Is there a gap in a qubit chain with the moves 0001 ↔ 1000 and 1011 ↔ 1110?

Each site of an infinite chain has the states |0⟩, |1⟩, and H = Σhᵢ, where hᵢ acts on 4 consecutive sites as P₁ + P₂ + 2P₃, with orthogonal projectors on
P₁: 3|0001⟩ − 2|1000⟩
P₂: |1011⟩ − |1110⟩
P₃: the span of |0010⟩, |0111⟩, |1100⟩
Bound Δ, the infimum of the positive spectrum over all finite defects and domain walls between zero-energy states.

All bounds are rounded outwards (lower ones down, upper ones up). The percentage width comes from the printed bounds, as does the percentage after “at least”, which is rounded down.

The moves conserve the count N(1). Up to period 3, the repeating patterns on which no term acts are 0, 1 and 01.

Upper bounds. H maps a finite defect in such patterns only to other shapes and positions of it, and any positive level among these is at least Δ (z is the Bloch phase per step, tried at ±1). A search of hundreds of defects for low levels gave these examples:
- …000 1 000… only hops, in steps of 3. On it 13H = 39 − 6z − 6z⁻¹. At z = 1 this is 27/13.
- …111 0 111… only hops, in steps of 2. On it 2H = 6 − z − z⁻¹. At z = 1 this is 2.
- …1010 01101 1010… and …1010 011110 0101… form a closed class, which stays in place. On it 2H = [[1,−1], [−1,13]]. Here the lowest level is (7 − √37)/2 ≤ 0.4587.
- …1010 000… reaches more than 1000 shapes. Keeping 3, 10, 40, 200, 1000 of them, always adding the narrowest neighbour (widths up to 6, 11, 16, 21, 27), and minimizing ⟨H²⟩/⟨H⟩, which ignores zero modes, gives Δ ≤ 0.258, 0.23499, 0.23493, 0.23493, 0.23493.

On 5 sites, h₁+h₂ splits the strings on which it acts into connected classes:
00001 01000 (and 1 more with this spectrum): [[9,−6], [−6,4]]/13, eigenvalues 0, 1
00010 10000: [[35,−6], [−6,4]]/13, characteristic polynomial 13x² − 39x + 8, eigenvalues (39 − √1105)/26, (39 + √1105)/26
00011 10001 11000: [[9,−6,0], [−6,13,−6], [0,−6,30]]/13, characteristic polynomial 169x³ − 676x² + 705x − 162, eigenvalues 0.320, 1.21, 2.47
00100 (and 6 more with this spectrum): 2
01011 01110 (and 2 more with this spectrum): [[1,−1], [−1,5]]/2, characteristic polynomial x² − 3x + 1, eigenvalues (3 − √5)/2, (3 + √5)/2

On 7 sites, h₁+h₂+h₃+h₄ has these lowest classes:
0000001 0001000 1000000: [[9,−6,0], [−6,39,−6], [0,−6,4]]/13, characteristic polynomial 169x³ − 676x² + 471x − 72, eigenvalues 0.216, 0.623, 3.16
0000100 0100000: [[35,−6], [−6,4]]/13, characteristic polynomial 13x² − 39x + 8, eigenvalues (39 − √1105)/26, (39 + √1105)/26
0000101 0100001 0101000: [[35,−6,0], [−6,13,−6], [0,−6,4]]/13, characteristic polynomial 169x³ − 676x² + 575x − 32, eigenvalues 0.0598, 1.12, 2.82
0001010 1000010 1010000: [[35,−6,0], [−6,39,−6], [0,−6,4]]/13, characteristic polynomial 169x³ − 1014x² + 1589x − 312, eigenvalues 0.228, 2.39, 3.38
0001101 1000101 1100001 1101000: [[9,−6,0,0], [−6,39,−6,0], [0,−6,39,−6], [0,0,−6,4]]/13, characteristic polynomial 169x⁴ − 1183x³ + 2463x² − 1449x + 216, eigenvalues 0.228, 0.601, 2.64, 3.53
1101011 1101110 1111010: [[1,−1,0], [−1,6,−1], [0,−1,1]]/2, characteristic polynomial (2x − 1)(2x² − 7x + 2), eigenvalues (7 − √33)/4, 1/2, (7 + √33)/4
1101111 1111011 1111110: [[5,−1,0], [−1,2,−1], [0,−1,1]]/2, characteristic polynomial 4x³ − 16x² + 15x − 2, eigenvalues 0.159, 1.18, 2.66

Lower bounds. Let εₘ be the least nonzero level of m consecutive terms with open ends. Terms more than 3 apart commute, so their products are ≥ 0, and ‖h‖ ≤ 2. Squaring the block and adding its translates, as Knabe did, then gives Δ ≥ (mεₘ − 3² × 2)/(m − 3), which no length below makes positive. More flexibly, a semidefinite program makes Σᵢⱼhᵢhⱼ/(m − |i − j|) − γΣhᵢ/m + Y⊗1 − 1⊗Y ≥ 0 on the block, where Y acts on the excited states of m − 1 terms, within each class of strings that they connect. Over all translates Y cancels and only distant products are missing, so H² ≥ γH and Δ ≥ γ.
m | largest matrix | εₘ ≥ | in the class of | unknowns in Y | γ | seconds
4 | 8 | 0.0597 | 0000101 | 87 | fails (≈ −0.21) | 0.09
5 | 12 | 0.0612 | 00010101 | 242 | 0.218 | 0.4
6 | 23 | 0.0612 | 000010101 | 678 | 0.224 | 0.9
7 | 33 | 0.0612 | 0001010101 | 1974 | 0.23422 | 4
8 | 58 | 0.0612 | 00001010101 | 5969 | 0.23436 | 46
9 | 102 | 0.0612 | 000101010101 | – | not run | 0.6

What mattered at m = 7. Each version of that inequality is limited by a worst block state (uncertified), whose products at distance 0, 1, … add up to about the best γ, in units of its energy. With Y = 0 it has ≈0, <1, ≈0, 31, 4, <1, 65% of its energy on successive terms, whereas Y forces equal shares.
version | % of its energy in the leading parts of h | products by distance | γ
Y = 0 | P₁: 68, P₃: 32 | 1.316, 0.167, −0.197, −1.887, 0.023, ≈0, ≈0 | none
no products beyond distance 3 | P₁: 71, P₃: 29 | 1.294, −0.690, −0.012, −0.779 | none
full | P₁: 78, P₃: 22 | 1.216, −0.964, −0.017, −0.015, 0.005, 0.008, 0.002 | 0.23422

So 0.23436 ≤ Δ ≤ 0.23493, a width of 0.24% of the upper bound. The level ε₉ ≤ 0.0613, with ≈0, ≈0, ≈0, ≈0, 2, <1, 64, 19, 15% of its energy on successive terms, lies at least 73% below Δ: the ends put it inside the bulk gap.